N-representability conditions beyond T1 and T2: three empty orbitals and two lone pairs of the molecule B=CC with its B–C2 bond stretched to 3.00 Å

The molecule C₂H₅B (SMILES B=CC, with its heavy atoms numbered from the left), with its B–C2 bond stretched from 1.38 to 3.00 Å. Its heavy atoms lie in the xy plane. We keep 4 electrons in 5 localized RHF/def2-SVP orbitals, and freeze the other 18. Filled in the mean field: 1 = sp(B), 2 = pz(C2). Empty: 3 = p(B), 4 = pz(B), 5 = p(C2).

H = Σ h_pq E_pq + ½ Σ (pq|rs)(E_pq E_rs − δ_qr E_ps), where E_pq = a_p†a_q + b_p†b_q, and a and b annihilate up and down electrons. Our bounds are for this finite model, defined by these rounded integrals, with h_pq = h_qp, (pq|rs) = (qp|rs) = (rs|pq) and all others zero. All energies are in millihartree.
h11 = −1315, h22 = −1220, h33 = −1040, h44 = −1041, h55 = −1274, h13 = 3, h15 = −52, h24 = 13, h35 = 2
(11|11) = 479, (11|22) = 217, (11|33) = 423, (11|44) = 421, (11|55) = 267, (22|22) = 524, (22|33) = 169, (22|44) = 176, (22|55) = 504, (33|33) = 481, (33|44) = 429, (33|55) = 204, (44|44) = 474, (44|55) = 209, (55|55) = 622
(12|12) = 4, (13|13) = 69, (14|14) = 68, (15|15) = 33, (24|24) = 8, (25|25) = 30, (34|34) = 24, (35|35) = 4, (45|45) = 5
(11|15) = −58, (11|24) = 20, (22|13) = −2, (22|15) = 59, (22|24) = −43, (33|13) = −1, (33|15) = −61, (33|24) = 23, (44|15) = −59, (44|24) = 27, (55|13) = −1, (55|15) = 72, (55|24) = −38
(12|14) = 9, (12|25) = 7, (12|45) = −3, (13|35) = −16, (14|25) = 1, (14|45) = −16, (15|24) = −12, (23|34) = 2, (25|45) = −4

We want a narrow window on the energy E of the lowest singlet. What should we reach for if even the three-index conditions T1 and T2 aren't enough? The variational 2-RDM (two-electron reduced density matrix) lower bound, or bootstrap, is a semidefinite program. Its unknowns are the one- and two-body moments (expectation values), and it minimizes ⟨H⟩ under conditions that the true state meets. The moments that it finds, the minimizer, need not be those of any state. They can be taken real, and averaged over spin rotations and the changes of orbitals' signs that leave H unchanged. We start with the sum rules ⟨N⟩ = 4, ⟨E_pq N⟩ = 4⟨E_pq⟩ and ⟨S²⟩ = 0, and with ⟨O†O⟩ ≥ 0 for every O that removes two electrons (the P condition), adds two (Q) or moves one (G). Once we have added the three-index conditions, we set a target for the gap. At each step we try several further conditions, and keep the cheapest that meets the target, or else the cheapest that gains at least half as much as the best.

For orbital 1, say, α1 = a1†a1, β1 = b1†b1, α1′ = 1 − α1, n1 = E11, m1 = 2 − n1, S1 is its spin, and z1, s1 and d1 project on zero, single and double occupation. A configuration lists the number of electrons in each orbital. The upper bound comes from a trial state, here the lowest singlet eigenvector, at −3258.987. Its main configurations, with their weights rounded down, are 11011 45.6%, 22000 29.1%, 21010 20.6%, 12001 1.4%, 20002 0.86%, 02200 0.61%. Numbers are computed in floating point unless they are called proved. Proved bounds are rounded outwards. Unproved energies and gains can be off by 1 in their last digit, as we round them so that they add up. Working uses the printed numbers, an expectation value given without working uses the unrounded moments, and a 0 may be a small number rounded.

P, Q and G give −3275.242, which leaves a gap of 16.255. We show a few of the moments, rounded, in units of 10⁻³. We mostly pick ones that differ a lot from the trial state's, or that a test below depends on.
moment | meaning | trial state | minimizer
m1 | holes in sp(B) | 509 | 432
n3 | electrons in p(B) | 14 | 230
n5 | electrons in p(C2) | 503 | 430
m1m2 | holes in sp(B) times holes in pz(C2) | 475 | 549
m2n5 | holes in pz(C2) times electrons in p(C2) | 508 | 531
S2·S3 | spin correlation of pz(C2) and p(B) | 0 | −171
E31² | a pair from sp(B) to p(B) | −108 | −229
Against the trial state, the minimizer changes the terms of H that move no electrons by −14.92. Among the others, it saves most on moving a pair from sp(B) to p(B) (−8.36), then a pair from sp(B) to pz(B) (−6.77), then a pair from sp(B) to p(C2) (−5.91).
With K = n3 + n4 + n5 electrons excited, ⟨K(K − 1)⟩/⟨K⟩ would be 1 for double excitations alone. It is 0.84 in the trial state and 1.10 in the minimizer, whose excitations come in larger bunches.

Erdahl's T1 condition is ⟨O†O + OO†⟩ ≥ 0 for any sum O of products of three annihilators. The three-body terms cancel. T2 is like T1, but for products of a creator followed by two annihilators. The negative eigenvalues of the whole T1 matrix, over spin orbitals, add up to −464 in those units, with most weight on products of the orbitals 225 (26%), 135 (14%), 155 (13%) and 115 (10%). Those of T2 add up to −3183, led by 2†13 (6%), 4†25 (5%), 4†15 (5%) and 2†14 (5%).

To find the numbered tests, we scan thousands of simple inequalities at the minimizer, and pick a few that it breaks, favouring short ones with a large estimated gain. For contrast, we sometimes add one that it meets.

(1) X = m2 − n5, or 2 less the electrons in pz(C2) and p(C2), takes integer values, so X² ≥ X.
⟨X⟩ = ⟨m2 − n5⟩ = 710 − 430 = 280
⟨X²⟩ = ⟨m2 + n5 + 2 z2 + 2 d5 − 2 m2n5⟩ = 710 + 430 + 2(18) + 2(45) − 2(531) = 204
⟨½X(X − 1)⟩ = ½(204) − ½(280) = −38, which is impossible. The trial state gives 24.

(2) An orbital that is empty or doubly occupied acts as a spin ½ (Anderson's pseudospin), which adding a pair flips. W = ¼[(n1 − 1)(n2 − 1) + (E12² + E21²)] is a product of the pseudospins of sp(B) and pz(C2). It is ¼ or −¾ if neither is singly occupied, and otherwise 0. So W ≤ ¼(1 − s2).
⟨¼(1 − s2) − W⟩ = ⟨¼ m1 + ½ z2 − ¼ m1m2 − ½ E21²⟩ = ¼(432) + ½(18) − ¼(549) − ½(39) ≈ −40, which is impossible. The trial state gives 9.7.

T2′ extends T2 by letting each of its two squares add its own single annihilators, on any of the same orbitals, to O.
Adding all of T1, which costs 875, leaves 6.581. Adding all of T2′ as well, which costs 10455, leaves 1.677.

Step 1. Together they give −3260.664, which leaves a gap of 1.677. We set a target of 0.1. The unit is now 10⁻⁵.
moment | meaning | trial state | minimizer
n3 | electrons in p(B) | 1398 | 6320
S2·S3 | spin correlation of pz(C2) and p(B) | 0 | −2256
S3·S5 | spin correlation of p(B) and p(C2) | 0 | −1322
E31² | a pair from sp(B) to p(B) | −10760 | −13845
E41² | a pair from sp(B) to pz(B) | −8088 | −8590
Against the trial state, the minimizer changes the terms of H that move no electrons by +0.18. Among the others, it saves most on moving a pair from sp(B) to p(B) (−2.13).

(3) X = α1′ + α2′ − α5 takes integer values, so X(X − 1) ≥ 0.
⟨½X(X − 1)⟩ = ⟨α5 + α1′α2′ − α1′α5 − α2′α5⟩ = 25802 + 5241 − 21284 − 9745 = 14, so it holds. The trial state gives 24.7.

We can ask that a few orbitals have a positive reduced density matrix, with only the electron numbers and spins that the other orbitals can complete. Its higher moments are new unknowns, shared with any other condition on those orbitals.
A condition's cost is its number of Lagrange multipliers: one for an equation or inequality, and r(r + 1)/2 for each spin block with r rows, which makes 1000 for P, Q and G. Its least eigenvalue is that of its matrix at the current minimizer, in the moments' units, with a row for each distinct product of operators. Its gain is the rise in the bound when we add it and solve again. A density matrix has a row for each allowed state. Higher moments are chosen to make the least eigenvalue as large as possible, even where kept conditions share them.
To search for good orbitals for a type and size of condition, we find its least eigenvalue on up to 20 sets, and try those where it is lowest. Other candidates may just take the orbitals of a numbered test.
condition | cost | least eigenvalue | gain
density matrix of {2,4,5} | 91 | −25 | 0.069
density matrix of {1,2,3,4} | 475 | −34 | 0.650
density matrix of {1,2,4,5} | 475 | −54 | 1.367
density matrix of {1,3,4,5} | 475 | −30 | 1.010
density matrices of all triples | 910 | −52 | 1.006
We keep the density matrix of {1,2,4,5}, and the gap falls to 0.310.

Step 2. The unit is now 10⁻⁴.
moment | meaning | trial state | minimizer
n3 | electrons in p(B) | 140 | 213
m2n3 | holes in pz(C2) times electrons in p(B) | 25 | 119
S2·S3 | spin correlation of pz(C2) and p(B) | 0 | −32
E51 | an electron from sp(B) to p(C2) | 4220 | 4246
E31² | a pair from sp(B) to p(B) | −1076 | −1162

The Brillouin conditions are ⟨[H, E_pq]⟩ = 0, which holds in any eigenstate.
condition | cost | least eigenvalue | gain
Brillouin conditions | 10 | – | 0.004
density matrix of {1,3,5} | 91 | −0.83 | 0.107
density matrix of {1,2,3,4} | 475 | −1.7 | 0.302
density matrix of {1,2,3,5} | 475 | −0.57 | 0.262
density matrix of {1,3,4,5} | 475 | −0.61 | 0.273
We keep the density matrix of {1,2,3,4}, and the gap falls to 0.008.

These two additions cost 950, and meet the target. Leaving out each addition in turn would lose 1.019 and 0.302. With our additions but without T2′, the gap would be 0.018.

For the conditions that we kept, the Lagrange multipliers write H as a constant plus terms with nonnegative expectation values (a sum-of-squares certificate, too long to print). Rounding them and the trial state, checking in exact arithmetic and rounding the result outwards proves −3258.995 ≤ E ≤ −3258.986.
Evaluating the certificate in the trial state shows where the remaining gap is, rounded so as to add up: 0.002 in P, 0.001 in all of T1, 0.001 in all of T2′, 0.002 in the density matrix of {1,2,4,5} and 0.002 in the density matrix of {1,2,3,4}. The other conditions have under 0.001 each.